Four spin-½ fermions on a ring with a barrier

Four spin-½ fermions (ħ = m = 1) move in the continuum on a ring of circumference 16, with −8 ≤ x ≤ 8, in the potential v(x) = 2χ[−0.5, 0.5], where χ is 1 on its interval and 0 elsewhere. They have the Rydberg-dressed repulsion w(r) = 2/[1 + (r/2)⁶] along the chord r = (16/π)|sin(πΔx/16)|. E is the lowest singlet without flux. What does a flux Φ of half a quantum do?

Bounds, including those on w and one-particle levels, are rounded outwards (lower ones down, upper ones up). Gaps come from the printed numbers.

The lowest one-particle levels are:
Φ | orbital | free wavenumber | energy to first order in v | certified at least
0 | 1 | 0 | 0 + 0.125 | 0.018
0 | 2, 3 | ±(1/8)π | 0.077 + 0.125 ± 0.122 | 0.079, 0.166
0 | 4, 5 | ±(1/4)π | 0.308 + 0.125 ± 0.113 | 0.317, 0.460
½ | 1, 2 | ±(1/16)π | 0.019 + 0.125 ± 0.124 | 0.019, 0.074
½ | 3, 4 | ±(3/16)π | 0.173 + 0.125 ± 0.118 | 0.178, 0.295
Dropping w gives E ≥ 2 × 0.018 + 2 × 0.079 = 0.194, and w ≥ w(16/π) ≥ 0.007 for each of six pairs raises that to 0.236.

A preliminary trial state gives E ≤ 1.67. Bazley's inequality w ≥ P[P(w + c)⁻¹P]⁻¹P − c holds for any projection P and shift c > 0. If P keeps the orbital products with energy under the cutoff 1.67 + 6c, all others stay at or above 1.67, and a finite matrix gives the bound. Projected singly, the pairs in the orbitals (1,1,2,2), even or odd under exchange, would trade means for harmonic means:
pair | number | ⟨w⟩ | 1/⟨1/(w + 0.02)⟩ − 0.02
(1,1) even | 1 | 0.762 | 0.068
(1,2) odd | 3 | 0.558 − 0.453 ≈ 0.105 | 0.020
(1,2) even | 1 | 0.558 + 0.453 ≈ 1.011 | 0.133
(2,2) even | 1 | 0.690 | 0.040
First order is about 0.194 + 0.762 + 3 × 0.105 + 1.011 + 0.690 ≈ 2.972. The cutoff 1.79 keeps 151 singlets and gives 1.234. The best trial state's main configurations in the first eight orbitals have these uncertified weights.
orbitals | energy | in that matrix's lowest state | in the best trial state
(1,1,2,2) | 2 × 0.018 + 2 × 0.079 = 0.194 | 0.0126 | 0.1568
(1,2,3,4) | 0.018 + 0.079 + 0.166 + 0.317 = 0.580 | 0.1278 | 0.1207
(1,2,2,3) | 0.018 + 2 × 0.079 + 0.166 = 0.342 | 0.0601 | 0.0855
(1,3,4,4) | 0.018 + 0.166 + 2 × 0.317 = 0.818 | 0.0623 | 0.0681
(1,2,2,5) | 0.018 + 2 × 0.079 + 0.460 = 0.636 | 0.0650 | 0.0619
(2,2,3,3) | 2 × 0.079 + 2 × 0.166 = 0.490 | 0.1267 | 0.0552
(1,2,4,5) | 0.018 + 0.079 + 0.317 + 0.460 = 0.874 | 0.0349 | 0.0467
all others | – | 0.5106 | 0.4051

Rayleigh–Ritz gives upper bounds, and gaps are relative to w's effect, 1.29.
c | cutoff | states | lower | upper | gap | time
0.02 | 1.79 | 151 | 1.23 | 1.57 | 26% | 80 ms
0.2 | 2.87 | 431 | 1.429 | 1.506 | 6.0% | 0.17 s
0.5 | 4.67 | 1257 | 1.472 | 1.484 | 0.93% | 1.1 s
At the fixed cutoff 2.87, c = 0.01 gives 1.378, c = 0.1 gives 1.413, c = 0.2 gives 1.429 and c = 0.22 gives 1.431. Altogether 1.472 ≤ E ≤ 1.484.

The same method encloses the other states.
state | bound without w | main orbitals and weight | lower | upper | minus E
lowest triplet at Φ = 0 | 0.281 | (1,1,2,3), 25% | 1.470 | 1.481 | [−0.014, 0.009]
lowest quintet at Φ = 0 | 0.580 | (1,2,3,4), 71% | 1.4925 | 1.4949 | [0.0085, 0.0229]
lowest singlet at Φ = ½ | 0.186 | (1,1,2,2), 19% | 1.466 | 1.478 | [−0.018, 0.006]
lowest triplet at Φ = ½ | 0.290 | (1,1,2,3), 23% | 1.476 | 1.487 | [−0.008, 0.015]
lowest quintet at Φ = ½ | 0.566 | (1,2,3,4), 71% | 1.4849 | 1.4874 | [0.0009, 0.0154]
These enclosures do not resolve the ground state's shift. The ground state is a triplet or singlet at Φ = 0 and a singlet or triplet at Φ = ½.

Other repulsions give:
w | ground state at Φ = 0 | at Φ = ½ | shift
0.2/[1 + (r/2)⁶] | singlet [0.44207, 0.44275] | singlet [0.43091, 0.43157] | [−0.01184, −0.01050]
0.5/[1 + (r/2)⁶] | singlet [0.7183, 0.7244] | singlet [0.7060, 0.7120] | [−0.0184, −0.0063]
1/[1 + (r/2)⁶] | singlet or triplet [1.035, 1.055] | singlet [1.025, 1.045] | [−0.030, 0.010]
3/[1 + (r/2)⁶] | quintet or singlet or triplet [1.73, 1.817] | quintet or singlet or triplet [1.73, 1.811] | [−0.087, 0.081]